Four electrons in a lattice of five wells, in one dimension

Four electrons (ħ = m = 1) move in the continuum between hard walls at x = ±5, in the potential v(x) = −2 cos(πx). They have the softened Coulomb repulsion w(r) = 1/√(r² + 0.25). E is the lowest singlet, and E′ the lowest triplet.

Bounds, including those on w, one-electron levels and Onsager's cost, are rounded outwards (lower ones down, upper ones up). Gaps come from the printed numbers.

The lowest one-electron levels are:
orbital | free wavenumber | energy to first order in v | certified at least
1 | (1/10)π | 0.049 + 0 | −0.344
2 | (1/5)π | 0.197 + 0 | −0.240
3 | (3/10)π | 0.444 + 0 | −0.086
4 | (2/5)π | 0.790 + 0 | 0.070
5 | (1/2)π | 1.234 − 1.000 | 0.142
Dropping w gives E ≥ −2 × 0.344 − 2 × 0.240 = −1.168, and w ≥ w(10) ≥ 0.099 for each of six pairs raises that to −0.574.

Onsager: w is positive definite, so the four electrons with countercharges 0.7, 0.8, 0.8 and 0.7 at −4, −1.75, 1.75 and 4 have energy ≥ 0, self-terms included. In place of their repulsion, v gains 0.7w(|x + 4|) + 0.8w(|x + 1.75|) + 0.8w(|x − 1.75|) + 0.7w(|x − 4|), at a cost of ½(4 + 0.7² + 0.8² + 0.8² + 0.7²)w(0) + 1.12w(2.25) + 0.64w(3.5) + 1.12w(5.75) + 0.49w(8) ≤ 7.183. The new levels give E ≥ 2 × 1.090 + 2 × 1.614 − 7.183 = −1.775, worse than dropping w.

A preliminary trial state gives E ≤ 1.19. Bazley's inequality w ≥ P[P(w + c)⁻¹P]⁻¹P − c holds for any projection P and shift c > 0. If P keeps the orbital products with energy under the cutoff 1.19 + 6c, all others stay at or above 1.19, and a finite matrix gives the bound. Projected singly, the pairs in the orbitals (1,1,2,2), even or odd under exchange, would trade means for harmonic means:
pair | number | ⟨w⟩ | 1/⟨1/(w + 0.2)⟩ − 0.2
(1,1) even | 1 | 0.752 | 0.518
(1,2) odd | 3 | 0.601 − 0.290 ≈ 0.311 | 0.275
(1,2) even | 1 | 0.601 + 0.290 ≈ 0.891 | 0.640
(2,2) even | 1 | 0.668 | 0.387
First order is about −1.168 + 0.752 + 3 × 0.311 + 0.891 + 0.668 ≈ 2.076. The cutoff 2.39 keeps 102 singlets and gives 1.158. The best trial state's main configurations in the first eight orbitals have these uncertified weights.
orbitals | energy | in that matrix's lowest state | in the best trial state
(1,1,2,2) | −2 × 0.344 − 2 × 0.240 = −1.168 | 0.2674 | 0.2633
(1,1,2,4) | −2 × 0.344 − 0.240 + 0.070 = −0.858 | 0.1655 | 0.1621
(1,2,2,3) | −0.344 − 2 × 0.240 − 0.086 = −0.910 | 0.1423 | 0.1452
(1,2,4,5) | −0.344 − 0.240 + 0.070 + 0.142 = −0.372 | 0.0592 | 0.0605
(1,2,2,5) | −0.344 − 2 × 0.240 + 0.142 = −0.682 | 0.0598 | 0.0600
(1,2,3,4) | −0.344 − 0.240 − 0.086 + 0.070 = −0.600 | 0.0557 | 0.0585
(1,1,3,5) | −2 × 0.344 − 0.086 + 0.142 = −0.632 | 0.0511 | 0.0504
all others | – | 0.1990 | 0.2000

Rayleigh–Ritz gives upper bounds, and gaps are relative to w's effect, 2.35.
c | cutoff | states | lower | upper | gap | time
0.2 | 2.39 | 102 | 1.158 | 1.188 | 1.3% | 50 ms
0.7 | 5.39 | 313 | 1.1771 | 1.1812 | 0.17% | 90 ms
1.5 | 10.19 | 981 | 1.17982 | 1.18044 | 0.026% | 0.52 s
At the fixed cutoff 5.39, c = 0.035 gives 1.1738, c = 0.35 gives 1.1759, c = 0.7 gives 1.1771 and c = 0.77 gives only the omitted states' 5.39 − 6 × 0.77 = 0.77. Altogether 1.17982 ≤ E ≤ 1.18044.

The same method encloses the other states.
state | bound without w | main orbitals and weight | lower | upper | minus E
lowest triplet | −1.014 | (1,1,2,3), 30% | 1.21773 | 1.21828 | [0.03729, 0.03846]
lowest quintet | −0.600 | (1,2,3,4), 76% | 1.290451 | 1.290492 | [0.110011, 0.110672]
The ratio of the quintet's excitation energy to the triplet's lies in [2.86, 2.97].

Other repulsions give:
w | E | E′ − E
0.1/√(r² + 0.25) | [−0.85602, −0.85584] | [0.12685, 0.12743]
0.25/√(r² + 0.25) | [−0.4423, −0.4406] | [0.0950, 0.0981]
0.5/√(r² + 0.25) | [0.1533, 0.1558] | [0.0628, 0.0674]
1.5/√(r² + 0.25) | [2.12503, 2.12587] | [0.02353, 0.02707]